Sobolev's inequality for an ellipsoidal well

A particle in three dimensions has H = −∇² − λv (ħ²/2m = 1), with v = 1/(s² + 1)³ and s² = x² + 4y² + 2z². Enclose the coupling λ* above which it binds.

Bounds are rounded outwards (lower ones down, upper ones up). Their gap and ratio come from the rounded numbers as printed.

Sobolev's inequality ∫|∇ψ|² ≥ 3(π/2)^(4/3)‖ψ‖₆² and Hölder's exclude binding while λ(∫v^(3/2))^(2/3) ≤ 3(π/2)^(4/3). The form s² has the matrix [[1, 0, 0], [0, 4, 0], [0, 0, 2]], with determinant 8 and trace 7. As ∫s²v^(3/2) ds = 8/105, ∫v^(3/2) = 4π·(8/105)/√8 = 8√2·π/105, and λ* ≥ 3(11025π²/2048)^(1/3) > 11.27.

For a trial function f(s), cut off far out, |∇s|² averages to a third of the trace. Here f = 1/√(s² + 1) has ∫s²f′² ds = 3π/16 and ∫s²vf² ds = π/32, so λ* ≤ (7/3)·(3π/16)/(π/32) = 14.

So 11.27 ≤ λ* ≤ 14.00, a gap of 20% of the upper bound. The bounds' ratio is 1.24, of which a factor 1.17 is the arithmetic over the geometric mean of the matrix's eigenvalues.